Ground state of 6 logarithmic charges on the interval (0, 1) beside 2 fixed charges

6 classical unit charges move on the interval (0, 1), with the pair energy −ln|x − x′|. Each also has the energy U(x) = −ln|x| − 2 ln|x − 1|, from a charge 1 fixed at 0 and a charge 2 fixed at 1. Find the lowest energy E₀, and how close small clusters come to it from below.

Bounds are rounded outwards (lower ones down, upper ones up). Gaps come from the printed bounds.

With the order fixed, every term is convex, so the energy lies above its tangent plane and a stationary point is that sector's minimum. Following Stieltjes, let y = Π(x − x_i). The force on x_i from the other mobile charges is y″/(2y′), and must equal U′ = −1/x − 2/(x − 1). So (x² − x)y″ + (6x − 2)y′ vanishes at all 6 zeros of y, and is a multiple of y. The leading power fixes the factor as 66.

The operator acts as x ↦ 6x − 2, x² ↦ 14x² − 6x, x³ ↦ 24x³ − 12x², x⁴ ↦ 36x⁴ − 20x³, x⁵ ↦ 50x⁵ − 30x⁴, x⁶ ↦ 66x⁶ − 42x⁵. Matching powers from the top, each coefficient is the one before times −21/8, −1, −10/21, −3/13, −1/10, −1/33, so y is proportional to the shifted Jacobi polynomial 1144x⁶ − 3003x⁵ + 3003x⁴ − 1430x³ + 330x² − 33x + 1, with zeros at 0.052, 0.166, 0.328, 0.514, 0.701, 0.864.

The energy needs only symmetric functions. The discriminant Π(x_i − x_j)² is 2⁻²²·3¹¹·11⁻⁵·13⁻⁷, while |y(0)| = 2⁻³·11⁻¹·13⁻¹ and |y(1)| = 2⁻¹·3·11⁻¹·13⁻¹. So
E₀ = 16 ln 2 − 7.5 ln 3 + 5.5 ln 11 + 6.5 ln 13,
which lies between 32.711357 and 32.711358.

Cluster bounds, for comparison. Averaging over all subsets of m charges, E is 30/(m(m − 1)) times the mean energy of a subset in the weaker field tU, with t = (m − 1)/5. The same equation gives a subset's minimum. The last column is the gap per pair, relative to the unit coupling.
m | t | polynomial | best positions | minimum | factor | lower bound | gap
2 | 1/5 | 88x² − 77x + 7 | 0.103, 0.772 | 1.54317 | 15 | 23.147 | 64%
3 | 2/5 | 528x³ − 693x² + 231x − 14 | 0.078, 0.419, 0.816 | 5.60683 | 5 | 28.034 | 31%
4 | 3/5 | 3268x⁴ − 5719x³ + 3192x² − 616x + 28 | 0.065, 0.277, 0.569, 0.839 | 12.13448 | 5/2 | 30.336 | 16%
5 | 4/5 | 218064x⁵ − 477015x⁴ + 371910x³ − 123970x² + 16445x − 598 | 0.057, 0.207, 0.419, 0.65, 0.854 | 21.16157 | 3/2 | 31.742 | 6.5%